15 + 5 unequal charges on the sphere S² with the inverse-cube repulsion 1/r³

20 classical particles lie on the unit sphere in ℝ³: 15 of kind A with charge q = 1 and 5 of kind B with charge q = 4. A pair at chord distance r has the energy qq′ times 1/r³. Enclose the lowest total energy E₀.

Bounds are rounded outwards (lower ones down, upper ones up). Unless stated otherwise, gaps come from the printed bounds, and shares of the gap are rounded so that they add up.

With t = x·y = 1 − r²/2, two unit charges have f(t) = 1/(2 − 2t)^(3/2). The zonal polynomials of S² are P₁ = t, P₂ = (3t² − 1)/2, P₃ = (5t³ − 3t)/2, P₄ = (35t⁴ − 30t² + 3)/8, … By the addition theorem, Σ_ij z_i z_j P_k(t_ij) ≥ 0 for any weights z.

First take z = q. Then any h = Σ c_k P_k ≤ f with c₁, c₂, … ≥ 0 gives E₀ ≥ [1225c₀ − 95h(1)]/2, as Σq = 35 and Σq² = 95. That is the Delsarte–Yudin problem for M = 245/19 ≈ 12.895 equal particles. If their low multipoles vanished, a particle's partners would have Σ t^j = M⟨t^j⟩ − 1, with the uniform average ⟨t^j⟩, that is −1, 3.2982, −1, 1.5789, −1, 0.8421, … The best h of degree m touches f at the nodes t of their Gauss or Radau rule, with weights w, and proves 47.5 Σ w f. The table uses the unrounded t and w.
m | t (w) | f(t) | lower bound
1 | −0.084 (11.89) | 0.3132 | 176
2 | −1 (2.9), 0.211 (9) | 0.1250, 0.5044 | 232
3 | −0.633 (5.62), 0.408 (6.27) | 0.1694, 0.7765 | 276.5
4 | −1 (1.14), −0.422 (5.53), 0.474 (5.22) | 0.1250, 0.2085, 0.9266 | 291.3
5 | −0.905 (1.83), −0.351 (5.06), 0.485 (5.01) | 0.1345, 0.2252, 0.9575 | 293.4

A single h touches f at the same t for all pairs, whatever their charges. Instead give pairs of the kinds a and b their own h_ab = c_ab + Σ G_k[a, b] P_k ≤ f. If the matrices G_k are positive semidefinite, each multipole term T_k = ½ Σ_ij q_i q_j G_k[a_i, a_j] P_k(t_ij) is nonnegative, and E is a constant plus Σ_pairs qq′(f − h_ab) + Σ T_k. A certificate of degree 4, checked in interval arithmetic, is
h_AA = 0.9036 + 1.889 P₁ + 1.852 P₂ + 1.386 P₃ + 0.644 P₄
h_AB = 0.8027 + 1.39 P₁ + 1.152 P₂ + 0.662 P₃ + 0.222 P₄
h_BB = 0.6749 + 1.023 P₁ + 0.717 P₂ + 0.321 P₃ + 0.077 P₄
The G_k pass an exact positivity test, with determinants 0.00035, 0.00078, 0.0067, 0.00030. The constant is qq′c_ab for each pair, less ½q² Σ_k G_k[a, a] for each particle:
E₀ ≥ 105 × 0.9036 + 300 × 0.8027 + 160 × 0.6749 − 7.5 × 5.771 − 40 × 2.138 = 314.8695.

Semidefinite programs give the best certificates. The middle columns are the dual optimum's nearest shell with at least 0.05 partners, as t (partners), and are uncertified.
degree | A around A | A around B | B around B | lower bound | seconds
1 | 0.013 (14) | −0.073 (15) | −0.166 (4) | 178 | 0.05
2 | 0.342 (9.68) | 0.226 (12.24) | 0.088 (2.76) | 237 | 0.08
4 | 0.666 (5.51) | 0.504 (6.48) | 0.275 (2.07) | 315.0 | 0.1
5 | 0.727 (3.99) | 0.542 (6.26) | 0.256 (1.86) | 330.2 | 0.1
7 | 0.744 (2.92) | 0.579 (6.5) | 0.309 (0.63) | 337.73 | 0.2
12 | 0.739 (2.84) | 0.59 (6.4) | 0.343 (0.3) | 338.76 | 0.5
20 | 0.74 (2.84) | 0.589 (6.39) | 0.342 (0.31) | 338.76 | 0.9

The best of 800 numerical descents (point group C1) has its nearest pairs in these ranges (up to four in a row).
pairs | t (partners) | energy of all such pairs
A around A | 0.79 to 0.66 (3.2), 0.34 to 0.04 (3.6), −0.04 to −0.05 (0.27), −0.12 (0.13) | 88.57
A around B | 0.64 to 0.53 (5.6), 0.16 to −0.15 (4.2), −0.45 to −0.76 (3.4), −0.88 to −0.94 (1.8) | 196.95
B around B | 0.43 to 0.4 (0.8), −0.15 to −0.3 (2.4), −0.76 (0.4), −0.88 (0.4) | 55.39
So 338.76 ≤ E₀ ≤ 340.91. Relative to the upper bound, the gap is 14% with a single h of degree 5, and with matrices 48% at degree 1, 30% at 2, 7.6% at 4, 3.1% at 5, 0.93% at 7, 0.63% at 12 and 0.63% at 20.

From unrounded values, the last gap comes from f − h on AA pairs (24%), T₁ (16%), f − h on AB pairs (16%), T₂ (7%) and other terms, each no larger (37% in all). In the degree-20 certificate, the top eigenvectors of G₁, G₂, …, times the charges, weight a B 2.61, 2.17, 1.67, 1.13, 0.53, −0.17, −1, −2.04 times as much as an A, against the charge ratio 4.